Casimir bounds for a Heisenberg magnet on the infinite square lattice of linked tetrahedra

Site i has spin sᵢ and spin vector Sᵢ (ħ = 1), for which its name also stands. Letters name the sites of a cell, subscripts give the cell's coordinates, and H is the sum of h over all translations. Enclose the ground-state energy per cell, e₀, for
  (a) h = 3a₀₀·b₀₀ + 3b₀₀·c₀₀ + 3c₀₀·d₀₀ + 3a₀₀·d₀₀ + 4a₀₀·c₀₀ + 4b₀₀·d₀₀ + a₁₀·c₀₀ + b₀₁·d₀₀, with all spins 1/2
  (b) h = 2a₀₀·b₀₀ + 2b₀₀·c₀₀ + 2c₀₀·d₀₀ + 2a₀₀·d₀₀ + a₀₀·c₀₀ + b₀₀·d₀₀ + a₁₀·c₀₀ + b₀₁·d₀₀, with all spins 1/2

(a) Giving each term its own lowest eigenvalue, e₀ ≥ −33/2. Larger blocks can do better, and the addition of angular momenta solves some of them. Translates of a term count as the same term.

If the spins of two groups of sites add up to p ≥ q, the scalar product of their spin vectors is at least −q(p + 1). Allowing stars (a site with some of its neighbours), write h as the sum of the left sides in
  2a₀₀·c₀₀ ≥ −2·(1/2)·(3/2) = −3/2
  a₁₀·(c₀₀ + b₁₀ + c₁₀ + d₁₀) ≥ −(1/2)·3 = −3/2
  b₀₀·(a₀₀ + c₀₀ + d₀₀) ≥ −(1/2)·(5/2) = −5/4
  b₀₁·(d₀₀ + a₀₁ + c₀₁ + d₀₁) ≥ −3/2
  c₀₀·(a₀₀ + b₀₀ + d₀₀) ≥ −5/4
  2d₀₀·(a₀₀ + b₀₀ + c₀₀) ≥ −2·(1/2)·(5/2) = −5/2
The shared terms add up: 2 + 1 + 1 = 4 for a₀₀·c₀₀; 1 + 1 + 1 = 3 for a₀₀·b₀₀, b₀₀·c₀₀; 1 + 2 = 3 for a₀₀·d₀₀, c₀₀·d₀₀; 1 + 1 + 2 = 4 for b₀₀·d₀₀. So e₀ ≥ −19/2 = −9.5.

Over all pairs of a group with total spin S, Σ Sᵢ·Sⱼ = [S(S+1) − Σ sᵢ(sᵢ+1)]/2. Allowing fully connected groups, write h as the sum of the left sides in
  a₁₀·(c₀₀ + c₁₀) ≥ −(1/2)·2 = −1
  b₀₁·(d₀₀ + d₀₁) ≥ −1
  3[a₀₀·b₀₀ + a₀₀·c₀₀ + a₀₀·d₀₀ + b₀₀·c₀₀ + b₀₀·d₀₀ + c₀₀·d₀₀] ≥ 3(0 − 4·(3/4))/2 = −9/2
Here 1 + 3 = 4 for a₀₀·c₀₀, b₀₀·d₀₀. So e₀ ≥ −13/2 = −6.5. Allowing bipartite blocks (two groups with every bond between them) gains nothing.

For an upper bound, take the state, repeated in every cell, with
  the singlets a₀₀·c₀₀ = b₀₀·d₀₀ = −3/4
A bond between separate factors of the state gives ⟨Sᵢᶻ⟩⟨Sⱼᶻ⟩. This gives ⟨h⟩ = 4·(−3/4) + 4·(−3/4) = −6.

Hence −6.5 ≤ e₀ ≤ −6, a gap of 8.3% of the trial energy's depth below the spectrum's mean (at 0).

(b) Term by term, e₀ ≥ −9.

Allowing stars, write h as the sum of the left sides in
  a₁₀·(c₀₀ + b₁₀ + c₁₀ + d₁₀) ≥ −3/2
  b₀₁·(d₀₀ + a₀₁ + c₀₁ + d₀₁) ≥ −3/2
  c₀₀·(b₀₀ + d₀₀) ≥ −1
  d₀₀·(a₀₀ + c₀₀) ≥ −1
Here 1 + 1 = 2 for a₀₀·b₀₀, a₀₀·d₀₀, b₀₀·c₀₀, c₀₀·d₀₀. So e₀ ≥ −5.

Allowing fully connected groups, write h as the sum of the left sides in
  (1/2)a₁₀·(c₀₀ + b₁₀ + d₁₀) ≥ −(1/2)·(1/2)·(5/2) = −5/8
  (1/2)b₀₁·(d₀₀ + a₀₁ + c₀₁) ≥ −5/8
  (1/2)c₀₀·(b₀₀ + d₀₀ + a₁₀) ≥ −5/8
  (1/2)d₀₀·(a₀₀ + c₀₀ + b₀₁) ≥ −5/8
  a₀₀·b₀₀ + a₀₀·c₀₀ + a₀₀·d₀₀ + b₀₀·c₀₀ + b₀₀·d₀₀ + c₀₀·d₀₀ ≥ (0 − 4·(3/4))/2 = −3/2
Here 1/2 + 1/2 = 1 for a₁₀·c₀₀, b₀₁·d₀₀; 1/2 + 1/2 + 1 = 2 for a₀₀·b₀₀, a₀₀·d₀₀, b₀₀·c₀₀, c₀₀·d₀₀. So e₀ ≥ −4. Allowing bipartite blocks gains nothing.

For an upper bound, take the state, repeated in every cell, with
  a₀₀ + c₀₀ (spin 1) and b₀₀ + d₀₀ (spin 1) coupled to spin 0, with scalar product −2
In a group of sites at its largest spin p, Sᵢ acts as sᵢ/p times the group's spin, and an inner bond gives sᵢsⱼ. This gives ⟨h⟩ = 2·(−1/2) + 2·(−1/2) + 2·(−1/2) + 2·(−1/2) + 1/4 + 1/4 = −7/2 = −3.5.

Hence −4 ≤ e₀ ≤ −3.5, a gap of 14% of the trial energy's depth below the spectrum's mean (at 0).